The best order of 8 unequal ions in a linear harmonic trap

8 classical particles move on the x axis: 6 of kind A (charge q = 2, trap energy x²) and 2 of kind B (charge q = 9, trap energy 4.5x²). A pair at distance r adds qq′/r. Find the order in the ground state, and enclose its energy E₀.

Bounds, including the cost of other orders, are rounded outwards (lower ones down, upper ones up), and the closest rival's energy down and its slack up. Percentages come from the printed bounds.

Clusters first. Write each trap energy as kx²/2. The k total 30, so Lagrange's identity bounds the trap energy below by Σ_pairs kk′r²/60, and each pair can be minimized alone.
pair | number | energy | best r | minimum
AA | 15 | (1/15)r² + 4/r | 3.107 | 1.93098
AB | 12 | (3/10)r² + 18/r | 3.107 | 8.68940
BB | 1 | (27/20)r² + 81/r | 3.107 | 39.10232
So E₀ ≥ 172.33. The sum of a triple's three such pair energies has the minimum (certified as below) AAA 6.463 (×20), ABA 20.366 (×30), ABB 60.235 (×6). Each pair lies in 6 triples, and dividing the total by 6 gives E₀ ≥ 183.60. The 70 clusters of 4, divided by 15, give 194.60. The 56 clusters of 5, divided by 20, give 203.51.

In a fixed order each pair energy is convex in x′ − x, so it lies above its tangent at trial positions, a constant force qq′/r². The particles then decouple. With G the net force on one from the others, minimizing kx²/2 − Gx gives E ≥ E_trial − Σ (kx − G)²/(2k) for that whole order. Take AAABBAAA at −4.15, −3.19, −2.36, −0.99, 0.99, 2.36, 3.19, 4.15. For each later particle, a row gives the distance, the pair energy and the force on that particle.
A₁ | 0.96, 4.167, 4.3403 | 1.79, 2.235, 1.2484 | 3.16, 5.696, 1.8026 | 5.14, 3.502, 0.6813 | 6.51, 0.614, 0.0944 | 7.34, 0.545, 0.0742 | 8.3, 0.482, 0.0581
A₂ | 0.83, 4.819, 5.8064 | 2.2, 8.182, 3.719 | 4.18, 4.306, 1.0302 | 5.55, 0.721, 0.1299 | 6.38, 0.627, 0.0983 | 7.34, 0.545, 0.0742
A₃ | 1.37, 13.139, 9.5903 | 3.35, 5.373, 1.6039 | 4.72, 0.847, 0.1795 | 5.55, 0.721, 0.1299 | 6.51, 0.614, 0.0944
B₄ | 1.98, 40.909, 20.6612 | 3.35, 5.373, 1.6039 | 4.18, 4.306, 1.0302 | 5.14, 3.502, 0.6813
B₅ | 1.37, 13.139, 9.5903 | 2.2, 8.182, 3.719 | 3.16, 5.696, 1.8026
A₆ | 0.83, 4.819, 5.8064 | 1.79, 2.235, 1.2484
A₇ | 0.96, 4.167, 4.3403
particle | G | kx | slack
A₁ | −8.2993 | −8.3 | 1.2×10⁻⁷
A₂ | −6.5177 | −6.38 | 0.0047
A₃ | −4.5432 | −4.72 | 0.0078
B₄ | −8.8647 | −8.91 | 0.00011
B₅ | 8.8647 | 8.91 | 0.00011
A₆ | 4.5432 | 4.72 | 0.0078
A₇ | 6.5177 | 6.38 | 0.0047
A₈ | 8.2993 | 8.3 | 1.2×10⁻⁷
The rows' pair energies sum to 17.241 + 19.2 + 20.694 + 54.09 + 27.017 + 7.054 + 4.167, and the trap adds 74.757. The minimum for AAABBAAA is therefore in [224.194, 224.221].

trial for AAABBAAA | lower | upper | gap/E₀
equal spacing 1.2 from −4.2, matched to the equilibrium | 25 | 242 | 97%
equilibrium rounded to 0.1 | 223.0 | 224.3 | 0.58%
equilibrium rounded to 0.01 | 224.194 | 224.221 | 0.012%
equilibrium rounded to 0.001 | 224.21859 | 224.21889 | 0.00013%
Measured from the final upper bound, the cluster bounds leave 23%, 18%, 13% and 9.2%.

The closest rival, AAABABAA, taken at −4.17, −3.22, −2.38, −1.03, 0.26, 1.56, 3.05, 4.05, has the unbalanced forces −0.054, 0.155, −0.165, 0.055, −0.039, 0.17, −0.083, 0.011, so it can't go below its energy less its slack, 224.869 − 0.018 = 224.851. Certifying all 16 orders (up to reflection) at their equilibria, in interval arithmetic, took 0.04 s.
rank | order | spacings | E, at least
1 | AAABBAAA | 0.96, 0.84, 1.37, 1.98, 1.37, 0.84, 0.96 | 224.21886
2 | AAABABAA | 0.96, 0.83, 1.35, 1.29, 1.30, 1.48, 1.00 | 224.868
3 | AAAABBAA | 0.94, 0.80, 0.75, 1.29, 1.99, 1.50, 1.01 | 224.985
4 | AABAABAA | 1.00, 1.47, 1.24, 0.71, 1.24, 1.47, 1.00 | 226.17
5 | AAAABABA | 0.93, 0.79, 0.75, 1.28, 1.29, 1.33, 1.74 | 226.59
6 | AAABAABA | 0.95, 0.83, 1.35, 1.23, 0.71, 1.27, 1.73 | 227.13
7 | AAAAABBA | 0.92, 0.78, 0.72, 0.71, 1.24, 2.02, 1.75 | 227.36
8 | AABAAABA | 1.00, 1.47, 1.22, 0.68, 0.68, 1.25, 1.72 | 228.72
9 | AAAABAAB | 0.93, 0.79, 0.75, 1.27, 1.23, 0.73, 1.32 | 230.19
10 | AAAAABAB | 0.92, 0.77, 0.71, 0.70, 1.23, 1.31, 1.38 | 230.31
11 | AAABAAAB | 0.95, 0.83, 1.34, 1.21, 0.68, 0.69, 1.29 | 231.01
12 | ABAAAABA | 1.71, 1.23, 0.66, 0.64, 0.66, 1.23, 1.71 | 231.43
13 | AAAAAABB | 0.91, 0.77, 0.70, 0.67, 0.68, 1.21, 2.08 | 231.69
14 | AABAAAAB | 0.99, 1.46, 1.20, 0.66, 0.65, 0.68, 1.27 | 232.76
15 | ABAAAAAB | 1.71, 1.22, 0.66, 0.63, 0.63, 0.67, 1.26 | 235.57
16 | BAAAAAAB | 1.25, 0.66, 0.62, 0.61, 0.62, 0.66, 1.25 | 239.77
The first equilibrium's energy is at most 224.21887. So 224.21886 ≤ E₀ ≤ 224.21887, and the ground state is AAABBAAA. Any inequivalent order costs at least 0.64 more, about 0.29% of E₀.